Ground-state bootstrap of three planar rotors with nematic coupling

The angles φⱼ have period 2π, and nⱼ = −i ∂/∂φⱼ has no cut-off. H = n₁² + 0.5n₂² + n₃² + V, with
  V = −4 cos 2φ₁ − 4 cos 2φ₂ − 4 cos 2φ₃ − 2 cos(2φ₁ − 2φ₃) − 2 cos(2φ₁ − 2φ₂).
Bound the ground energy E₀ on both sides.

Bounds are rounded outwards (lower ones down, upper ones up). Gaps and growth factors come from the printed numbers.

The ground state is invariant under φ₃ → φ₃ + π, φ₂ → φ₂ + π, φ₁ → φ₁ + π and (φ₁, φ₂, φ₃) → (−φ₁, −φ₂, −φ₃). For an angle θ, write i[H, θ] = 2κm with [θ, m] = i, and V′ = i[m, V]. The stationarity of m sin tθ is the recursion 2κt⟨m cos tθ m⟩ = ⟨V′ sin tθ⟩ − ½κt³⟨cos tθ⟩. For instance, at t = 1:
  θ = 2φ₁: κ = 4, m = 0.5n₁, V′ = 4 sin 2φ₁ + 2 sin(2φ₁ − 2φ₃) + 2 sin(2φ₁ − 2φ₂)
    ⟨m cos θ m⟩ = 0.25 − 0.25⟨cos 2φ₁⟩ + 0.125⟨cos 2φ₂⟩ + 0.125⟨cos 2φ₃⟩ − 0.25⟨cos 4φ₁⟩ − 0.125⟨cos(4φ₁ − 2φ₃)⟩ − 0.125⟨cos(4φ₁ − 2φ₂)⟩
  θ = 2φ₁ − 2φ₃: κ = 8, m = 0.25n₁ − 0.25n₃, V′ = 2 sin 2φ₁ − 2 sin 2φ₃ + 2 sin(2φ₁ − 2φ₃) + sin(2φ₁ − 2φ₂)
    ⟨m cos θ m⟩ = (2 + 2⟨cos 2φ₁⟩ + 2⟨cos 2φ₃⟩ − 8⟨cos(2φ₁ − 2φ₃)⟩ + ⟨cos(2φ₂ − 2φ₃)⟩ − 2⟨cos(4φ₁ − 2φ₃)⟩ − 2⟨cos(2φ₁ − 4φ₃)⟩ − 2⟨cos(4φ₁ − 4φ₃)⟩ − ⟨cos(4φ₁ − 2φ₂ − 2φ₃)⟩)/32
  θ = 2φ₁ − 2φ₂: κ = 6, m = (2n₁ − n₂)/6, V′ = (8 sin 2φ₁ − 4 sin 2φ₂ + 4 sin(2φ₁ − 2φ₃) + 6 sin(2φ₁ − 2φ₂))/3
    ⟨m cos θ m⟩ = (3 + 2⟨cos 2φ₁⟩ + 4⟨cos 2φ₂⟩ − 9⟨cos(2φ₁ − 2φ₂)⟩ + 2⟨cos(2φ₂ − 2φ₃)⟩ − 4⟨cos(4φ₁ − 2φ₂)⟩ − 2⟨cos(2φ₁ − 4φ₂)⟩ − 2⟨cos(4φ₁ − 2φ₂ − 2φ₃)⟩ − 3⟨cos(4φ₁ − 4φ₂)⟩)/36

For a real periodic F, H is the local energy ε = (H exp F)/exp F plus a positive form in the operators ∂ⱼ − ∂ⱼF. Take
  F = 0.59 cos 2φ₁ + 0.96 cos 2φ₂ + 0.61 cos 2φ₃ + 0.12 cos(2φ₁ − 2φ₃) + 0.13 cos(2φ₁ − 2φ₂)
  ∂₁F = −1.18 sin 2φ₁ − 0.24 sin(2φ₁ − 2φ₃) − 0.26 sin(2φ₁ − 2φ₂)
  ∂₂F = −1.92 sin 2φ₂ + 0.26 sin(2φ₁ − 2φ₂)
  ∂₃F = −1.22 sin 2φ₃ + 0.24 sin(2φ₁ − 2φ₃)
  ε = −2.4703 − 2.1824 cos 2φ₁ − 2.3868 cos 2φ₂ − 1.8432 cos 2φ₃ + 0.6962 cos 4φ₁ − 1.04 cos(2φ₁ − 2φ₃) − 1.22 cos(2φ₁ − 2φ₂) + 0.9216 cos 4φ₂ − 0.0624 cos(2φ₂ − 2φ₃) + 0.7442 cos 4φ₃ + 0.2832 cos(4φ₁ − 2φ₃) + 0.3068 cos(4φ₁ − 2φ₂) + 0.2928 cos(2φ₁ − 4φ₃) + 0.2496 cos(2φ₁ − 4φ₂) + 0.0576 cos(4φ₁ − 4φ₃) + 0.0624 cos(4φ₁ − 2φ₂ − 2φ₃) + 0.0507 cos(4φ₁ − 4φ₂)
A sum of squares proves ε ≥ −8.5, so E₀ ≥ −8.5.

At level L, an operator O combines products of up to L of V's exponentials, and of up to L − 1 with one nⱼ. Every state has ⟨O†O⟩ ≥ 0, and the ground state is stationary and has ⟨O†[H, O]⟩ ≥ 0 too. The least and greatest ⟨H⟩ that they allow bound E₀, by exactly checked semidefinite duals. The gap is from the lower bound to the best trial energy, relative to the energy gained from V, −E₀ ≈ 7.17.

L | operators | lower, from ⟨O†O⟩ alone | lower | upper | gap | seconds
1 | 14 | −8.24 | −7.97 | none | 0.11 | 0.1
2 | 78 | −7.28 | −7.182 | −4.97 | 0.0020 | 16

Trial states give E₀ ≤ −7.07 (a product state) and E₀ ≤ −7.168 (all |nⱼ| ≤ 13). With constraints left out at level 2:

restriction | lower | distance from the best trial energy grows by
only multiples of one term's angle | −7.192 | ×1.7
no new operator uses 2φ₁ | −7.223 | ×3.9
no new operator uses 2φ₁ − 2φ₃ | −7.194 | ×1.9

The constraints bound other means too. The last two columns are uncertified.

mean of | certified at level 2, with ⟨H⟩ ≤ the trial energy | an optimum of ⟨O†O⟩ ≥ 0 at level 1 | product state
cos(2φ₁ − 2φ₂) | [0.594, 0.614] | 0.62 | 0.57
cos(2φ₁ − 2φ₃) | [0.521, 0.553] | 0.56 | 0.49
cos 2φ₁ | [0.704, 0.727] | 0.72 | 0.72
cos 2φ₂ | [0.771, 0.784] | 0.78 | 0.78

Second-order perturbation theory gives −8.58, which is provably too low. The harmonic approximation min V + ½Σω, with min V ≈ −16 and ω ≈ 4.50, 6.32, 8.70, gives −6.24, which is provably too high.